First hole band in a continuum model of MoTe₂/WSe₂ at 2°

Take a moiré period of 4.5 nm and a mass of 0.6 mₑ, rounded so that a wave p = (h, j), in reciprocal vectors 60° apart, costs 165|p|² = 165(h² + hj + j²) meV. Summing over g = (1, 0), (−1, 1), (0, −1), and with illustrative couplings, one valley's holes see −16 Σ cos(g·r + 95°). K is (1/3, 1/3). With bands E₁(k) ≤ E₂(k) ≤ …, bound the first one's width W and the gap Δ = min E₂ − max E₁.

Bounds not marked as approximate are rounded outwards (lower ones down, upper ones up), scaled squared distances up and margins down. Percentages and bounds on W and Δ come from the printed numbers.

The potential is at least −43.6, so H ≥ 165|p|² − 43.6. Using that on the waves beyond a cutoff, in the Schur complement, gives a lower matrix to set against Ritz's. At Γ and ±K, combine each wave with its turns by 120°, which takes (1, 0) to (−1, 1), and by 240°, weighted by 1, ωᵐ and ω²ᵐ, with ω = exp(2πi/3). H conserves this rotation index m, and the waves with |p|² ≤ 1/3 give these small matrices:

k | m | diagonal entry | lowest level ≤ | with more waves
Γ | 0 | 0 | 0 | [−2.4, −2.3]
Γ | 1 | – | – | [156.4, 156.5]
Γ | 2 | – | – | [156.4, 156.5]
K | 0 | 55 − 16 cos 95° ≈ 56.39 | 56.4 | [55.9, 56.0]
K | 1 | 55 − 16 cos 215° ≈ 68.11 | 68.2 | [66.5, 66.6]
K | 2 | 55 − 16 cos 335° ≈ 40.50 | 40.5 | [38.9, 39.0]

Time reversal gives −K the levels of K, with m = 1 and 2 exchanged. In the whole zone |k| ≤ 1/√3, and one lower matrix serves for all levels below 151 if the omitted waves lie higher:

waves | omitted waves at least | upper − lower for E₁ and E₂ at the corners
13 | 165(√4 − 1/√3)² − 43.6 ≈ 290 | up to about 0.51
19 | 165(√7 − 1/√3)² − 43.6 ≈ 662 | up to about 0.0012

The symmetry k → −k, the rotations and a mirror with complex conjugation leave 1/12 of the zone, a triangle with corners Γ = (0, 0), M = (1/2, 0) and K = (1/3, 1/3). Cut it into cells, and let μ ≤ E₁ be the lower matrix's least eigenvalue. For any point c, μ − 165|k − c|² is concave in k, so its least value at the corners bounds the whole cell. With rounded entries, four triangles give E₁ ≥ −2.5:

corners | μ there | c | 165 × squared distance to c | least difference
Γ, (1/4, 0), (1/12, 1/12) | −2.4, 7.5, 0.9 | (0.01, 0) | 0.1, 9.6, 3.1 | −2.5
(1/12, 1/12), (1/4, 0), (1/6, 1/6) | 0.9, 7.5, 10.8 | (1/12, 1/12) | 0, 3.5, 3.5 | 0.9
(1/6, 1/6), M, K | 10.8, 30.5, 38.9 | (1/6, 1/6) | 0, 13.8, 13.8 | 10.8
(1/4, 0), M, (1/6, 1/6) | 7.5, 30.5, 10.8 | (1/4, 0) | 0, 10.4, 3.5 | 7.3

From above, freeze each cell's lowest state at its centre. Its energy is convex in k, so the corners prove E₁ ≤ 46.3:

corners | frozen state's energy there
Γ, M, (1/6, 1/6) | −1.7, 37.6, 11.0
(1/6, 1/6), (1/3, 1/12), (1/4, 1/4) | 11.1, 20.5, 26.9
(1/4, 1/4), (1/3, 1/12), K | 26.8, 21.5, 46.3
(1/3, 1/12), M, K | 23.3, 32.8, 45.0

E₂ is bounded from below like E₁, after adding to the lower matrix a large multiple of the projector on the centre's lowest state, which has rank one. Conversely, E₁ ≤ −2.3816 at Γ, E₁ ≥ 38.9210 at K and E₂ ≤ 47.4908 at M, so Δ ≤ 8.5698 and W ≥ 41.3026. The slack is the distance to that, as a share of it. Now bisect the worst cell repeatedly, each half keeping its parent's bound if that is better. Here the corner values and distances aren't rounded.

triangles, at most | min E₁ ≥ | max E₁ ≤ | min E₂ ≥ | W ≤ | slack | time
4 | −2.4 | 46.3 | 42.2 | 48.7 | 18% | 67 ms
16 | −2.39 | 39.27 | 47.13 | 41.66 | 0.87% | 0.2 s
64 | −2.3853 | 38.9220 | 47.4901 | 41.3073 | 0.011% | 0.8 s

So 41.3026 ≤ W ≤ 41.3073 and 8.5681 ≤ Δ ≤ 8.5698 meV. The band is isolated, with Δ/W ≥ 0.20, and has m = 0, 2 and 1 at Γ, K and −K.

As the amplitude varies from its 16 meV, these are the lowest state's m and the least margin by which it lies below the next:

amplitude | Γ | K | −K
2 | 0, by 163 | 2, by 2.0 | 1, by 2.0
6 | 0, by 159 | 2, by 6.1 | 1, by 6.1
20 | 0, by 150 | 2, by 21 | 1, by 21
60 | 0, by 155 | 2, by 72 | 1, by 72